Four estimates tested against bounds for a lattice exciton on an open chain of three sites

The bonds ⟨ij⟩ are 1–2, 2–3. An electron hops with amplitude −t and a hole with −t′. They have energy U on the same site and V on bonded sites. On which side of the lowest eigenvalue E₀ do the usual estimates from three moments of a state φ fall?
  (a) t = 3; t′ = 4; U = −2; V = −1; φ is built from a configuration of lowest energy
  (b) t = 2; t′ = 4; U = −6; V = −1; φ is built from a configuration of lowest energy
  (c) t = 3; t′ = 4; U = −12; V = −1; φ is built from a configuration of lowest energy

Bounds are rounded outwards (lower ones down, upper ones up), while estimates and Ritz values are rounded to the nearest. Percentages come from the rounded numbers as printed.

(a) Let ψ depend on the particles' sites, in the order named. No off-diagonal element is positive, so by Perron–Frobenius some ground state is nonnegative and has every symmetry. Up to the site permutation (1 3), the amplitudes (with their weights) are ψ₁ on [1,1] (2), ψ₂ on [1,2] (2), ψ₃ on [1,3] (2), ψ₄ on [2,1] (2), ψ₅ on [2,2] (1). The weight w counts the configurations that share an amplitude. H is symmetric for the squared norm Σ wψ², and ⟨H⟩ = Σ wψ(Hψ)/Σ wψ². On the amplitudes, H acts as
  (Hψ)₁ = −2ψ₁ − 4ψ₂ − 3ψ₄
  (Hψ)₂ = −4ψ₁ − ψ₂ − 4ψ₃ − 3ψ₅
  (Hψ)₃ = −4ψ₂ − 3ψ₄
  (Hψ)₄ = −3ψ₁ − 3ψ₃ − ψ₄ − 4ψ₅
  (Hψ)₅ = −6ψ₂ − 8ψ₄ − 2ψ₅

φ = (1, 0, 0, 0, 0) has Hφ = (−2, −4, 0, −3, 0) and H²φ = (29, 12, 25, 9, 48). Its means of H, H² and H³ are −4/2, 58/2, −266/2, so its energy is η = −2, with variance σ² = 25 and third central moment κ = 25. In the span of φ and Hφ, the Ritz values are η + y ± √(y² + σ²) with y = κ/(2σ²), here −3/2 ± √(1/4 + 25) ≈ −6.525, 3.525, and φ's squared overlap with the lower state is p = [1 + y/√(y² + σ²)]/2 ≈ 0.550.

For any positive ψ, the lowest level is a weighted average of the entry-by-entry ratios Hψ/ψ, as the overlap of ψ with that nonnegative ground state shows. So the least ratio is a lower bound (Barta), while ⟨H⟩ is an upper bound. ψ = (25, 33, 21, 33, 50) gives Hψ = (−281, −367, −231, −371, −562), with ratios of about −11.24, −11.12, −11, −11.24, −11.24. The least gives E₀ ≥ −371/33 ≥ −11.2425, and ⟨H⟩ = (−14050 − 24222 − 9702 − 24486 − 28100)/(1250 + 2178 + 882 + 2178 + 2500) = −8380/749 ≤ −11.1882.

Hence −11.2425 ≤ E₀ ≤ −11.1882, a gap of 0.59% of the trial energy's depth below the best unsymmetrized configuration (at −2). Numerically (uncertified) E₀ ≈ −11.1889, so the lower bound has 99% of the slack.

Set against that enclosure, the estimates from φ (with the Ritz values and p unrounded) are
  Weinstein, η − σ: −7.000, above E₀
  Temple, η − σ²/(β − η) with the upper Ritz value for β: −6.525, above E₀
  Davidson, which multiplies the lower Ritz value's gain on η by 2 − p: −8.562, above E₀
  connected moments, η − σ⁴/κ: −27.000, below E₀
Temple's formula has returned the lower Ritz value, an upper bound: it needs a β that is at most the second level. Weinstein's interval η ± σ always holds some level, but here not the lowest.

(b) Now
  (Hψ)₁ = −6ψ₁ − 4ψ₂ − 2ψ₄
  (Hψ)₂ = −4ψ₁ − ψ₂ − 4ψ₃ − 2ψ₅
  (Hψ)₃ = −4ψ₂ − 2ψ₄
  (Hψ)₄ = −2ψ₁ − 2ψ₃ − ψ₄ − 4ψ₅
  (Hψ)₅ = −4ψ₂ − 8ψ₄ − 6ψ₅

φ = (1, 0, 0, 0, 0) has Hφ = (−6, −4, 0, −2, 0) and H²φ = (56, 28, 20, 14, 32). Its means of H, H² and H³ are −12/2, 112/2, −952/2, so η = −6, with σ² = 20 and κ = 100. The Ritz values are −7/2 ± √(25/4 + 20) ≈ −8.623, 1.623, and p ≈ 0.744.

ψ = (18, 17, 9, 19, 38) gives Hψ = (−214, −201, −106, −225, −448), with ratios of about −11.89, −11.82, −11.78, −11.84, −11.79. The least gives E₀ ≥ −107/9 ≥ −11.8889, and ⟨H⟩ = (−7704 − 6834 − 1908 − 8550 − 17024)/(648 + 578 + 162 + 722 + 1444) ≤ −11.8232.

Hence −11.8889 ≤ E₀ ≤ −11.8232, a gap of 1.1% of the trial energy's depth below the best unsymmetrized configuration (at −6). Numerically E₀ ≈ −11.8235, so the lower bound has over 99% of the slack.

Set against that enclosure, the estimates from φ (with the Ritz values and p unrounded) are
  Weinstein: −10.472, above E₀
  Temple: −8.623, above E₀
  Davidson: −9.295, above E₀
  connected moments: −10.000, above E₀

(c) Now
  (Hψ)₁ = −12ψ₁ − 4ψ₂ − 3ψ₄
  (Hψ)₂ = −4ψ₁ − ψ₂ − 4ψ₃ − 3ψ₅
  (Hψ)₃ = −4ψ₂ − 3ψ₄
  (Hψ)₄ = −3ψ₁ − 3ψ₃ − ψ₄ − 4ψ₅
  (Hψ)₅ = −6ψ₂ − 8ψ₄ − 12ψ₅

φ = (1, 0, 0, 0, 0) has Hφ = (−12, −4, 0, −3, 0) and H²φ = (169, 52, 25, 39, 48). Its means of H, H² and H³ are −24/2, 338/2, −4706/2, so η = −12, with σ² = 25 and κ = 275. The Ritz values are −13/2 ± √(121/4 + 25) ≈ −13.933, 0.933, and p ≈ 0.870.

ψ = (27, 19, 8, 20, 54) gives Hψ = (−460, −321, −136, −341, −922), with ratios of about −17.04, −16.89, −17, −17.05, −17.07. The least gives E₀ ≥ −461/27 ≥ −17.0741, and ⟨H⟩ = (−24840 − 12198 − 2176 − 13640 − 49788)/(1458 + 722 + 128 + 800 + 2916) ≤ −17.0388.

Hence −17.0741 ≤ E₀ ≤ −17.0388, a gap of 0.70% of the trial energy's depth below the best unsymmetrized configuration (at −12). Numerically E₀ ≈ −17.0391, so the lower bound has over 99% of the slack.

Set against that enclosure, the estimates from φ (with the Ritz values and p unrounded) are
  Weinstein: −17.000, above E₀
  Temple: −13.933, above E₀
  Davidson: −14.184, above E₀
  connected moments: −14.273, above E₀